Vibrational levels v = 0 to 7 of ³⁹K¹²C

The ⁴Σ⁻ state of ³⁹K¹²C, not rotating and with electron spin ignored, is modelled in cm⁻¹ on the whole line by

H = −2.646 d²/dx² + V, V = 11190y² + 300y³ − 300y⁴ + 400y⁵ + 1300y⁶, y = 1 − e⁻ˣ < 1.

Here x = 1.2(r − 2.567) for a bond length r in Å, and the reduced mass 9.1745 u gives the kinetic coefficient K = 2.646. V was fitted to B3LYP/def2-TZVPP energies from 2.21 to 3.19 Å (rms error 0.8 cm⁻¹ about its unrounded minimum) and made to keep a single well outside that range; the rounded numbers define H.

Enclose the eigenvalues E₀ < … < E₇. Could a single Morse curve have these 8 levels? All claims are about this model, not about experiment.

Bounds, including derived ones and any figure marked "at least", are rounded outwards (lower ones down, upper ones up). Unless stated otherwise, widths and differences come from the printed numbers.

A lower bound on E₇ from a trial function needs one on E₈ first. The Morse curve M = 11150(y + 0.004)² − 16 lies under V, since V − M ≈ 15.82 − 89.2y + 40y² + 300y³ − 300y⁴ + 400y⁵ + 1300y⁶ is never negative for y ≤ 1 (Sturm's theorem). Its levels, 344.9023(v + ½) − 2.646(v + ½)² − 16, are lower bounds by the min–max principle: E₀ ≥ 155.7, E₁ ≥ 495.3, E₂ ≥ 829.7, E₃ ≥ 1158.7, E₄ ≥ 1482.4, E₅ ≥ 1800.9, E₆ ≥ 2114.0, E₇ ≥ 2421.9 and E₈ ≥ 2724.4.

As trial functions take φ_v = exp(−(64.74 − v)x − 65.1e⁻ˣ) L_v^(129.48 − 2v)(130.2e⁻ˣ), with L a Laguerre polynomial. They are the eigenfunctions of a Morse curve close to 11214(y + 0.00215)², and their mean energies ε and variances σ² are rational. Kato's inequalities, ε − σ²/(β − ε) ≤ E_v ≤ ε + σ²/(ε − α) for E_(v−1) ≤ α < ε < β ≤ E_(v+1), pass each level's best bound so far to its neighbour. Going down, the first step is 2438.0051 − 77.017/(2724.4 − 2438.0051) for E₇. Going up from E₀ ≤ 171.420, the first step is 510.3024 + 31.77/338.8824 for E₁.

v | ε | σ² | lower | upper
0 | 171.4199 | 13.21 | 171.380 | 171.420
1 | 510.3024 | 31.77 | 510.207 | 510.397
2 | 844.0238 | 37.200 | 843.910 | 844.136
3 | 1172.6679 | 34.688 | 1172.560 | 1172.774
4 | 1496.3144 | 30.03 | 1496.220 | 1496.408
5 | 1815.0389 | 29.92 | 1814.943 | 1815.133
6 | 2128.9132 | 42.376 | 2128.775 | 2129.049
7 | 2438.0051 | 77.017 | 2437.736 | 2438.255

Lehmann's method uses all functions at once: if (H − λ)(H − 2724.4) is negative on a j-dimensional space, at least j levels lie between λ and 2724.4, and as at most 8 lie below that, E_(8−j) > λ. Take exp(−(57.74 + k)x − 65.1e⁻ˣ) for k = 0, …, N − 1, which span φ₀ to φ₇ at N = 8. With Ritz values from above, the widths for some of the levels, in parts per million of the fundamental (338.9 cm⁻¹), are as follows. The first row is the table above, and the others are taken before rounding. Only the first row's time includes optimizing the exponents.

functions | E₀ | E₁ | E₃ | E₅ | E₆ | E₇ | time
one each | 120 | 560 | 630 | 560 | 810 | 1500 | 700 ms
N = 8 | <0.001 | 0.0033 | 1.7 | 71 | 160 | 650 | 9 ms
N = 12 | <0.001 | <0.001 | <0.001 | 0.049 | 0.53 | 15 | 10 ms
N = 16 | <0.001 | <0.001 | <0.001 | <0.001 | <0.001 | <0.001 | 20 ms

For v = 2, 3 and 4, ε is provably below E_v (by up to 0.0083), so the mean alone would have been a false upper bound. The best of these enclosures for ³⁹K¹²C, rounded outwards, are:

v | E_v | E_v − 2E_(v−1) + E_(v−2)
0 | [171.38171, 171.38172] | –
1 | [510.28676, 510.28677] | –
2 | [844.02408, 844.02409] | [−5.16775, −5.16771]
3 | [1172.67622, 1172.67623] | [−5.08520, −5.08516]
4 | [1496.32123, 1496.32124] | [−5.00715, −5.00711]
5 | [1815.03255, 1815.03256] | [−4.93371, −4.93367]
6 | [2128.87894, 2128.87895] | [−4.86495, −4.86491]
7 | [2437.92454, 2437.92455] | [−4.80081, −4.80077]

A Morse spectrum has equal second differences, so these levels are not one. Extrapolating it from the lowest three gives 21E₂ − 35E₁ + 15E₀ for v = 7. That lies in [2435.19438, 2435.19509], and is too low by at least 2.7 cm⁻¹.

Gaps and ratios use the printed bounds unless stated. Intermediate decimals and uncertified values are each rounded from full precision.